Thermal correlation of the spin-½ Ising ferromagnet in a tilted field on the chain at T = 4

The infinite chain has a site at each integer. Bonds join sites that differ by 1. Each site has Pauli matrices X, Y, Z, and H is the sum of −ZᵢZⱼ over bonds and −2 Xᵢ − 2 Zᵢ over sites. Bound ⟨Z₁Z₂⟩, where spin 1 is on the site at 0 and spin 2 is on the site at 1, in any equilibrium state at temperature T = 4 that has all of H's symmetries.

Bounds are rounded outwards (lower ones down, upper ones up), unless marked "about". Gaps come from the printed numbers.

In equilibrium no local operator a can lower the free energy, which gives the energy–entropy balance ⟨a†[H,a]⟩/T ≥ ⟨a†a⟩ ln(⟨a†a⟩/⟨aa†⟩). The right side is convex, and so at least its tangent (1 + t)⟨a†a⟩ − c⟨aa†⟩ whenever c ≥ eᵗ.

Let spins 3 and 4 be those at positions −1 and 2. Then [H, X₁] = −2iY₁Z₂ − 2iY₁Z₃ − 4iY₁ and [H, Z₁] = 4iY₁, and so on. Symmetry, with complex conjugation, reduces the averages needed below to m₁ = ⟨Z₁Z₂⟩, m₂ = ⟨Z₁⟩, m₃ = ⟨X₁⟩, m₄ = ⟨X₁Z₂⟩, m₅ = ⟨X₁X₂⟩, m₆ = ⟨Y₁Y₂⟩, m₇ = ⟨Z₂Z₃⟩ and m₈ = ⟨Z₁Z₂Z₃⟩. Each inequality is scaled to whole numbers.

For a lower bound:
a = X₂ + iY₂ has ⟨a†a⟩ = 2 − 2m₂, ⟨aa†⟩ = 2 + 2m₂ and ⟨a†[H,a]⟩ = −8 + 8m₁ + 4m₃, and with t = −1, c = 3/8 gives −5 + 8m₁ + 3m₂ + 4m₃ ≥ 0.
a = X₂ − iY₂ − Z₂ has ⟨a†a⟩ = 3 + 2m₂ + 2m₃, ⟨aa†⟩ = 3 − 2m₂ − 2m₃ and ⟨a†[H,a]⟩ = 16 + 8m₁ + 20m₂ + 12m₃ + 4m₄, and with t = 3/2, c = 9/2 gives 10 + 2m₁ − 9m₂ − 11m₃ + m₄ ≥ 0.
Stationarity, ⟨[H, Y₂]⟩ = 0, gives m₂ − m₃ − m₄ = 0.
Added with weights 3, 1, 1, these make −5 + 26m₁ + m₂ ≥ 0. As no m exceeds 1 in size, m₁ ≥ 2/13, about 0.154.

For an upper bound:
a = X₁X₂ + Y₁Y₂ + Z₁Z₂ has ⟨a†a⟩ = 3 − 2m₁ − 2m₅ − 2m₆, ⟨aa†⟩ = 3 − 2m₁ − 2m₅ − 2m₆ and ⟨a†[H,a]⟩ = 8m₁ − 8m₇, and with t = 0, c = 1 gives m₁ − m₇ ≥ 0.
a = X₂ + iY₂ − Z₁X₂ − iZ₁Y₂ has ⟨a†a⟩ = 4 + 4m₁ − 8m₂, ⟨aa†⟩ = 4 − 4m₁ and ⟨a†[H,a]⟩ = −8 + 8m₂ + 16m₃ − 16m₄ + 8m₇ − 8m₈, and with t = −1/8, c = 23/26 gives −51 − 183m₁ + 234m₂ + 104m₃ − 104m₄ + 52m₇ − 52m₈ ≥ 0.
a = −iY₂ − Z₂ + iZ₁Y₂ + Z₁Z₂ has ⟨a†a⟩ = 4 − 4m₂ + 4m₃ − 4m₄, ⟨aa†⟩ = 4 − 4m₂ − 4m₃ + 4m₄ and ⟨a†[H,a]⟩ = 16 − 12m₂ + 24m₃ − 16m₄ + 8m₅ − 4m₈, and with t = 3/2, c = 9/2 gives 12 − 11m₂ − 22m₃ + 24m₄ + 2m₅ − m₈ ≥ 0.
a = X₂ − iY₂ + Z₁X₂ − iZ₁Y₂ has ⟨a†a⟩ = 4 + 4m₁ + 8m₂, ⟨aa†⟩ = 4 − 4m₁ and ⟨a†[H,a]⟩ = 24 + 32m₁ + 56m₂ + 16m₃ + 16m₄ + 8m₇ + 8m₈, and with t = 2, c = 15/2 gives 12 − 17m₁ − 5m₂ + 2m₃ + 2m₄ + m₇ + m₈ ≥ 0.
Stationarity, ⟨[H, Y₂]⟩ = 0, gives m₂ − m₃ − m₄ = 0.
Added with weights 217, 2, 9, 119, 246, these make 1434 − 2172m₁ + 20m₂ + 2m₃ + 18m₅ + 6m₇ + 6m₈ ≥ 0. As no m exceeds 1 in size, m₁ ≤ 743/1086, about 0.684.

Imposing this for every a on k connected sites, at 12 equally spaced t up to ±1.375, with stationarity and positive density matrices on k + 1 sites, is a semidefinite program. Gaps are relative to a 14-site cluster's uncertified 0.46.
k | shapes of k sites | unknown averages | m₁ ≥ | m₁ ≤ | gap | time
1 | 1 | 6 | 0.332 | 0.968 | 138% | 0.07 s
2 | 1 | 20 | 0.392 | 0.604 | 46% | 0.2 s
3 | 1 | 63 | 0.419 | 0.534 | 25% | 2 s

At k = 3, the range is [−0.562, 0.781] without the balance inequalities, [0.419, 0.781] with only the negative t, [0.214, 0.534] with only the positive t, and [0.393, 0.638] with four t up to ±1.125. Leaving out stationarity gives [0.398, 0.552]. At other temperatures, with the t spaced to suit, it is [0.076, 0.082] at T = 16, [0.178, 0.210] at T = 8, [0.700, 0.781] at T = 2 and [0.777, 0.781] at T = 1.